Entropy of a four-state model with exclusions up to second neighbours on the square lattice

Each site of the infinite square lattice is in one of the states a, b, c, d. Horizontal, vertical and diagonal neighbours may not form the pairs bd, cd or dd, in either order. All allowed configurations have weight 1. Bound κ = lim Z^(1/N), where Z sums these weights on a rectangle of N sites with free boundaries. The entropy per site is ln κ.

Bounds are rounded outwards (lower ones down, upper ones up), and the gaps between them come from the printed numbers.

Let λₙ and μₙ be the growth factors of Z per row on an open strip and on a cylinder, with rows of n sites. Building Z column by column instead uses a matrix S that is symmetric, because the weights are mirror symmetric. Rayleigh's principle for S, with half of a strip as trial vector, gives κ^(n−m) ≥ λₙ/λₘ for odd m < n, and tr Sⁿ gives κⁿ ≤ μₙ for even n (Calkin–Wilf).

Each growth factor is the top eigenvalue of a transfer matrix T. Rows equivalent under spatial symmetry or exchanging b with c form one class, as do those joined by a slash, which continue alike. Entry (i, j) sums the weights of all rows of class j that can follow one of class i. Rows that are forbidden, or that nothing can follow, are left out.

Strip of 1, on a, b, d: T = [1 2 1; 1 2 0; 1 0 0] has the characteristic factor x³ − 3x² − x + 2, so λ₁ ≈ 3.1149.
Strip of 2, on aa, ab/bb/bc, ad: T = [1 8 2; 1 8 0; 1 0 0] has the characteristic factor x³ − 9x² − 2x + 16, so λ₂ ≈ 9.0252. Closing it changes nothing, so μ₂ = λ₂.
Strip of 3, on aaa, aab, aad, aba/abb/abc/bab/bac/bbb/bbc/bcb, ada/dad, bad: T = [1 4 2 22 2 4; 1 4 1 22 0 2; 1 2 1 0 0 0; 1 4 0 22 0 0; 1 0 0 0 0 0; 1 2 0 0 0 0] maps (26, 26, 3, 25, 1, 3) to (700, 689, 81, 680, 26, 78), so 26 ≤ λ₃ ≤ 680/25. Numerically, λ₃ ≈ 27.079.
Cylinder of 3, on aaa, aab/abb/abc/bbb/bbc, aad: T = [1 26 3; 1 26 0; 1 0 0] has the characteristic factor x³ − 27x² − 3x + 78, so μ₃ ≈ 27.004.
Strip of 4, on aaaa, aaab, aaad, aaba/aabb/aabc, aada, abab/abac/abba/abbb/abbc/abca/abcb/abcc/baab/baac/babb/babc/bacb/bacc/bbbb/bbbc/bbcb/bbcc/bcbc/bccb, abad/baad/bbad/bcad, adab, adad/daad: T = [1 4 2 12 2 64 16 4 3; 1 4 1 12 1 64 8 2 0; 1 2 1 6 1 0 0 0 0; 1 4 1 12 0 64 8 0 0; 1 2 1 0 0 0 0 0 0; 1 4 0 12 0 64 0 0 0; 1 2 0 6 0 0 0 0 0; 1 2 0 0 0 0 0 0 0; 1 0 0 0 0 0 0 0 0] maps (80, 79, 9, 79, 3, 78, 9, 3, 1) to (6519, 6426, 724, 6417, 247, 6336, 712, 238, 80), so 712/9 ≤ λ₄ ≤ 247/3. Numerically, λ₄ ≈ 81.233.
Cylinder of 4, on aaaa, aaab, aaad, aabb/aabc/abab/abac/abbb/abbc/abcb/bbbb/bbbc/bbcc/bcbc, abad, adad: T = [1 8 4 72 8 2; 1 8 1 72 2 0; 1 2 1 0 0 0; 1 8 0 72 0 0; 1 2 0 0 0 0; 1 0 0 0 0 0] maps (81, 81, 3, 81, 3, 1) to (6599, 6570, 246, 6561, 243, 81), so 6561/81 ≤ μ₄ ≤ 246/3. Numerically, μ₄ ≈ 81.017.

Each eigenvalue lies between a Rayleigh quotient and the largest ratio (Tv)ᵢ/vᵢ of a positive vector (Collatz–Wielandt), and what follows uses those enclosures unrounded, or the exact values. The table takes the best m, and gives the least gap so far in ln κ over the entropy, Δ ≈ 1.10 per site. The time at n = 5 includes finding μ₅.
n | m | κ ≥ | κ ≤ | gap/Δ | time
2 | 1 | 2.8974 | 3.0042 | 3.3% | <0.01 s
3 | 1 | 2.9484 | – | 1.7% | <0.01 s
4 | 3 | 2.99990 | 3.00016 | 0.0079% | <0.01 s
5 | 3 | 3.00002 | – | 0.0042% | 0.01 s
6 | 5 | 3.00015247 | 3.00015308 | 1.8×10⁻⁵% | 0.05 s
7 | 5 | 3.00015277 | – | 9.4×10⁻⁶% | 0.04 s
8 | 7 | 3.0001530692 | 3.0001530707 | 4.5×10⁻⁸% | 1 s

Parity matters here: λ₃/λ₂ = 3.00035 exceeds κ and μ₃^(1/3) = 3.000152991 is below κ. The trial vector may also weight the states a, b, c, d along each side of the strip: (1, 1, 1, 0) lifts √(λ₃/λ₁) from 2.948434 to 3.000076, and (2, 3, 1, 0) lifts √(λ₅/λ₃) from 3.00002742 to 3.00015288.

Altogether 1.09866331043 ≤ ln κ ≤ 1.09866331094. With activities exp(∓0.00005) for state a, μ₈ gives κ ≤ 3.0001030310 and κ ≤ 3.0002031128. By convexity, with κ ≥ 3.0001530692, its share ρ of the sites obeys 0.333573 ≤ ρ ≤ 0.333605.